Density-matrix bounds for H₂GeNH as the orbital space grows

The model geometry is planar Cs, with these bond lengths in Å: Ge–N 1.70; N–H1 1.02; Ge–H2 1.53; Ge–H3 1.55. Angles: H2–Ge–N 117°, H3–Ge–N 130°, H1–N–Ge 114°. Dihedral: H2–Ge–N–H1 180°. H(M) is the Coulomb Hamiltonian of 10 electrons in the 5 highest filled orbitals of restricted Hartree–Fock/cc-pVDZ and the first M − 5 of their MP2 natural virtual orbitals, with 16 inner orbitals (12 a′, 4 a″) kept full. This finite model is defined by its integrals in double precision, and its lower bounds say nothing about the continuum.

Orbitals (Cs labels; main atomic weights):
1 (a′): σ(Ge–N, Ge–H); Ge 4s 43%, H2 1s 16%, N 2p 15%
2 (a′): σ(Ge–N, N–H, Ge–H); N 2p 39%, Ge 4p 25%, H3 1s 18%
3 (a′): σ(Ge–H2); H2 1s 37%, Ge 4p 35%
4 (a′): nonbonding; N 2p 69%, H3 1s 13%
5 (a″): π(Ge–N); N 2p 66%, Ge 4p 32%
6 (a″): π*(Ge–N); Ge 4p 63%, N 2p 33%
7 (a′): σ*(Ge–N, Ge–H3); Ge 4s 28%, N 2p 24%, Ge 4p 16%, non-valence 13%
8 (a′): σ*(N–H, Ge–H); Ge 4p 26%, N 2p 21%, H1 1s 15%, non-valence 23%
9 (a′): σ*(Ge–H2); H2 1s 29%, Ge 4p 27%, H1 1s 13%
10 (a′): σ*(Ge–N, N–H, Ge–H); Ge 4p 24%, H1 1s 16%, N 2s 12%, non-valence 33%

E(M) is its lowest singlet eigenvalue, in millihartree (mEh) from the Hartree–Fock determinant Φ, at −2131.4545 hartree. How tight are the lower bounds at M = 6, 7, 8, 9 and 10, and does a bound for one space hold in the next?

Energy bounds are rounded outwards (lower ones down, upper ones up), and the tabulated MP2, CCSD and CCSD(T) energies towards E. The gaps and percentages that follow come from the printed numbers, and are rounded up where marked ≤.

⟨H⟩ is linear in the one- and two-electron density matrices (the moments), so its minimum under conditions that every state obeys is a lower bound, here certified in interval arithmetic. The minimizing moments are called the optimum. With annihilators a, occupations n = a†a and their total N, ⟨B†B⟩ ≥ 0 for any linear combination B of monomials aa (D), a†a† (Q) or a†a (G). For aaa (T1) or a†aa (T2), the three-electron terms cancel in ⟨B†B + BB†⟩ ≥ 0. The moments are spin-invariant, and obey the sum rules ⟨X(N − 10)⟩ = ⟨XS_z⟩ = 0 for X = 1 or a†a.

The MP2 occupations of orbitals 6 to 10 are 0.060, 0.037, 0.024, 0.013, 0.010. Full CI gives the trial states Ψ, which are numerically exact.
M | determinants | totally symmetric singlet functions | distinct moments | E ≤
6 | C(6,5)² = 36 | 13 | 204 | −29.1180
7 | C(7,5)² = 441 | 106 | 365 | −61.0293
8 | C(8,5)² = 3,136 | 616 | 616 | −89.299
9 | C(9,5)² = 15,876 | 2,744 | 990 | −102.868
10 | C(10,5)² = 63,504 | 9,996 | 1,526 | −115.57

Lower bounds, each with its gap over the correlation energy −E(M) and its seconds (– was not run):
M | DQ | DQG | DQG+T1 | DQG+T1+T2
6 | −29.1181 (≤ 0.00035%, 0.02) | −29.1181 (≤ 0.00035%, 0.04) | −29.1181 (≤ 0.00035%, 0.08) | −29.1181 (≤ 0.00035%, 0.3)
7 | −201.2 (230%, 0.05) | −63.38 (3.9%, 0.1) | −62.787 (2.9%, 0.2) | −61.1911 (0.27%, 1.7)
8 | −502 (462%, 0.1) | −94.66 (6.0%, 0.3) | −92.75 (3.9%, 0.5) | −89.655 (0.40%, 4.3)
9 | −643 (525%, 0.3) | −116.75 (13%, 0.7) | −108.97 (5.9%, 1.4) | −103.381 (0.50%, 14)
10 | −1530 (1224%, 1) | −141.0 (22%, 1.5) | −125.06 (8.2%, 3.6) | –
At M = 6 there are only two holes, for which Q is exact.

At M = 7 (moments are uncertified), the DQG optimum violates T2, for example on orbitals 3 [σ(Ge–H2)], 4 [nonbonding], 5 [π(Ge–N)], 6 [π*(Ge–N)] and 7 [σ*(Ge–N, Ge–H3)]. Take B₁ = a†₆↓a₅↑a₄↑, B₂ = a†₅↓a₆↑a₄↑, B₃ = a†₅↓a₆↑a₃↑ and B₄ = a†₆↓a₇↑a₆↑, with {B₁†, B₃} = 0 (braces are anticommutators).
rounded mean of | Ψ | DQG
{B₁†, B₁} = n₄↑n₅↑(1−n₆↓) + (1−n₄↑)(1−n₅↑)n₆↓ = n₆↓ + n₄↑n₅↑ − n₄↑n₆↓ − n₅↑n₆↓ | 0.94845 | 0.94539
{B₂†, B₂} = n₄↑(1−n₅↓)n₆↑ + (1−n₄↑)n₅↓(1−n₆↑) | 0.03276 | 0.03519
{B₃†, B₃} = n₃↑(1−n₅↓)n₆↑ + (1−n₃↑)n₅↓(1−n₆↑) | 0.02948 | 0.03160
{B₄†, B₄} = n₆↑(1−n₆↓)n₇↑ + (1−n₆↑)n₆↓(1−n₇↑) | 0.00569 | 0.00561
{B₁†, B₂} = −[n₄↑ + (1−n₄↑)]a†₅↑a†₅↓a₆↓a₆↑ = −a†₅↑a†₅↓a₆↓a₆↑ | 0.16254 | 0.16774
{B₁†, B₄} = [(1−n₆↓) + n₆↓]a†₄↑a†₅↑a₇↑a₆↑ = a†₄↑a†₅↑a₇↑a₆↑ | −0.04612 | −0.05036
{B₂†, B₃} = [(1−n₅↓)n₆↑ − n₅↓(1−n₆↑)]a†₄↑a₃↑ = −(n₅↓ − n₆↑)a†₄↑a₃↑ | 0.00158 | 0.00168
{B₂†, B₄} = −[n₆↑ + (1−n₆↑)]a†₄↑a†₆↓a₇↑a₅↓ = −a†₄↑a†₆↓a₇↑a₅↓ | −0.01138 | −0.01296
{B₃†, B₄} = −[n₆↑ + (1−n₆↑)]a†₃↑a†₆↓a₇↑a₅↓ = −a†₃↑a†₆↓a₇↑a₅↓ | −0.00469 | −0.00501
For B = B₁ − 9B₂ − 2B₃ − 13B₄, the last column gives ⟨B†B + BB†⟩ = 0.94539 + 81×0.03519 + 4×0.03160 + 169×0.00561 − 18×0.16774 + 26×0.05036 + 36×0.00168 − 234×0.01296 − 52×0.00501 = −0.07237, against 0.10502 in Ψ. Alone, this 4×4 block gains next to nothing.

At M = 8, the DQG optimum violates T1, for example on orbitals 2 [σ(Ge–N, N–H, Ge–H)], 4 [nonbonding], 7 [σ*(Ge–N, Ge–H3)] and 8 [σ*(N–H, Ge–H)]. Take B₁ = a₇↑a₄↑a₂↑ and B₂ = a₈↑a₄↑a₂↑.
rounded mean of | Ψ | DQG
{B₁†, B₁} = n₂↑n₄↑n₇↑ + (1−n₂↑)(1−n₄↑)(1−n₇↑) = 1 − n₂↑ − n₄↑ − n₇↑ + n₂↑n₄↑ + n₂↑n₇↑ + n₄↑n₇↑ | 0.0045 | 0.0035
{B₂†, B₂} = n₂↑n₄↑n₈↑ + (1−n₂↑)(1−n₄↑)(1−n₈↑) | 0.0016 | 0.0007
{B₁†, B₂} = [n₂↑n₄↑ − (1−n₂↑)(1−n₄↑)]a†₇↑a₈↑ = −(1 − n₂↑ − n₄↑)a†₇↑a₈↑ | −0.0020 | −0.0023
In the last column the cross term's size exceeds the Cauchy–Schwarz limit √(0.0035×0.0007) = 0.0016. For B = B₁ + 2B₂, ⟨B†B + BB†⟩ = 0.0035 + 4×0.0007 − 4×0.0023 = −0.0029, against 0.0029 in Ψ. Alone, this 2×2 block gives E ≥ −94.62, closing 0.7% of the gap.

At M = 8, the DQG optimum violates T2, for example on orbitals 2 [σ(Ge–N, N–H, Ge–H)], 4 [nonbonding], 7 [σ*(Ge–N, Ge–H3)] and 8 [σ*(N–H, Ge–H)]. Take B₁ = a†₇↓a₈↑a₄↑, B₂ = a†₈↓a₈↑a₄↑, B₃ = a†₇↓a₈↑a₂↑ and B₄ = a†₇↓a₇↑a₄↑.
rounded mean of | Ψ | DQG
{B₁†, B₁} = n₄↑(1−n₇↓)n₈↑ + (1−n₄↑)n₇↓(1−n₈↑) = n₇↓ − n₄↑n₇↓ + n₄↑n₈↑ − n₇↓n₈↑ | 0.00969 | 0.00882
{B₂†, B₂} = n₄↑n₈↑(1−n₈↓) + (1−n₄↑)(1−n₈↑)n₈↓ | 0.00485 | 0.00441
{B₃†, B₃} = n₂↑(1−n₇↓)n₈↑ + (1−n₂↑)n₇↓(1−n₈↑) | 0.00462 | 0.00423
{B₄†, B₄} = n₄↑n₇↑(1−n₇↓) + (1−n₄↑)(1−n₇↑)n₇↓ | 0.00428 | 0.00356
{B₁†, B₂} = −[n₄↑n₈↑ − (1−n₄↑)(1−n₈↑)]a†₈↓a₇↓ = (1 − n₄↑ − n₈↑)a†₈↓a₇↓ | 0.00104 | 0.00136
{B₁†, B₃} = [(1−n₇↓)n₈↑ − n₇↓(1−n₈↑)]a†₄↑a₂↑ = −(n₇↓ − n₈↑)a†₄↑a₂↑ | 0.00424 | 0.00489
{B₁†, B₄} = [n₄↑(1−n₇↓) − (1−n₄↑)n₇↓]a†₈↑a₇↑ = (n₄↑ − n₇↓)a†₈↑a₇↑ | −0.00452 | −0.00493
{B₂†, B₃} = −[n₈↑ + (1−n₈↑)]a†₄↑a†₇↓a₈↓a₂↑ = −a†₄↑a†₇↓a₈↓a₂↑ | −0.00037 | −0.00145
{B₂†, B₄} = [n₄↑ + (1−n₄↑)]a†₇↓a†₈↑a₈↓a₇↑ = a†₇↓a†₈↑a₈↓a₇↑ | −0.00058 | 0.00023
{B₃†, B₄} = [(1−n₇↓) + n₇↓]a†₂↑a†₈↑a₇↑a₄↑ = a†₂↑a†₈↑a₇↑a₄↑ | −0.00153 | −0.00160
For B = B₁ − B₂ − B₃ + B₄, the last column gives ⟨B†B + BB†⟩ = 0.00882 + 0.00441 + 0.00423 + 0.00356 − 2×0.00136 − 2×0.00489 − 2×0.00493 − 2×0.00145 − 2×0.00023 + 2×0.00160 = −0.00150, against 0.00732 in Ψ. Alone, this 4×4 block gives E ≥ −94.63, closing 0.6% of the gap.

At M = 9, the DQG optimum violates T1, for example on orbitals 1 [σ(Ge–N, Ge–H)], 3 [σ(Ge–H2)], 4 [nonbonding] and 9 [σ*(Ge–H2)]. Take B₁ = a₉↑a₄↑a₃↓ and B₂ = a₉↑a₃↓a₁↑.
rounded mean of | Ψ | DQG
{B₁†, B₁} = n₃↓n₄↑n₉↑ + (1−n₃↓)(1−n₄↑)(1−n₉↑) = 1 − n₃↓ − n₄↑ − n₉↑ + n₃↓n₄↑ + n₃↓n₉↑ + n₄↑n₉↑ | 0.0032 | 0.0019
{B₂†, B₂} = n₁↑n₃↓n₉↑ + (1−n₁↑)(1−n₃↓)(1−n₉↑) | 0.0024 | −0.0001
{B₁†, B₂} = −[n₃↓n₉↑ − (1−n₃↓)(1−n₉↑)]a†₄↑a₁↑ = (1 − n₃↓ − n₉↑)a†₄↑a₁↑ | 0.0005 | 0.0014
The last column's −0.0001 for B₂ is already impossible, and the cross term makes it worse. For B = B₁ − B₂, ⟨B†B + BB†⟩ = 0.0019 − 0.0001 − 2×0.0014 = −0.0010, against 0.0046 in Ψ. Alone, this 2×2 block gives E ≥ −116.72, closing 0.2% of the gap.

The best bounds enclose the fall in E at each step. The last two columns name the first trial state that lies below the smaller space's lower bound.
step | at least | at most | undercuts DQG | undercuts DQ
6 → 7 | −29.1181 − (−61.0293) = 31.9112 | −29.1180 − (−61.1911) = 32.0731 | M = 7 | M = 7
7 → 8 | −61.1911 − (−89.299) = 28.1079 | −61.0293 − (−89.655) = 28.6257 | M = 8 | none here
8 → 9 | −89.655 − (−102.868) = 13.213 | −89.299 − (−103.381) = 14.082 | M = 9 | none here
9 → 10 | −103.381 − (−115.57) = 12.189 | −102.868 − (−125.06) = 22.192 | none here | none here
So a bound does not carry over: the best one for M = 6, 7, 8 or 9 is provably false in the next space.

Floating-point approximations, and the side of E(M) on which the bounds put them:
M | MP2 | CCSD | CCSD(T)
6 | −16.8 above | −29.1180 undecided | −29.1180 undecided
7 | −50.6 above | −60.29 above | −60.69 above
8 | −86.2 above | −88.00 above | −88.56 above
9 | −95.7 above | −101.34 above | −102.06 above
10 | −105.5 above | −113.60 above | −114.68 above
With all 35 virtual orbitals, MP2 gives −219.6.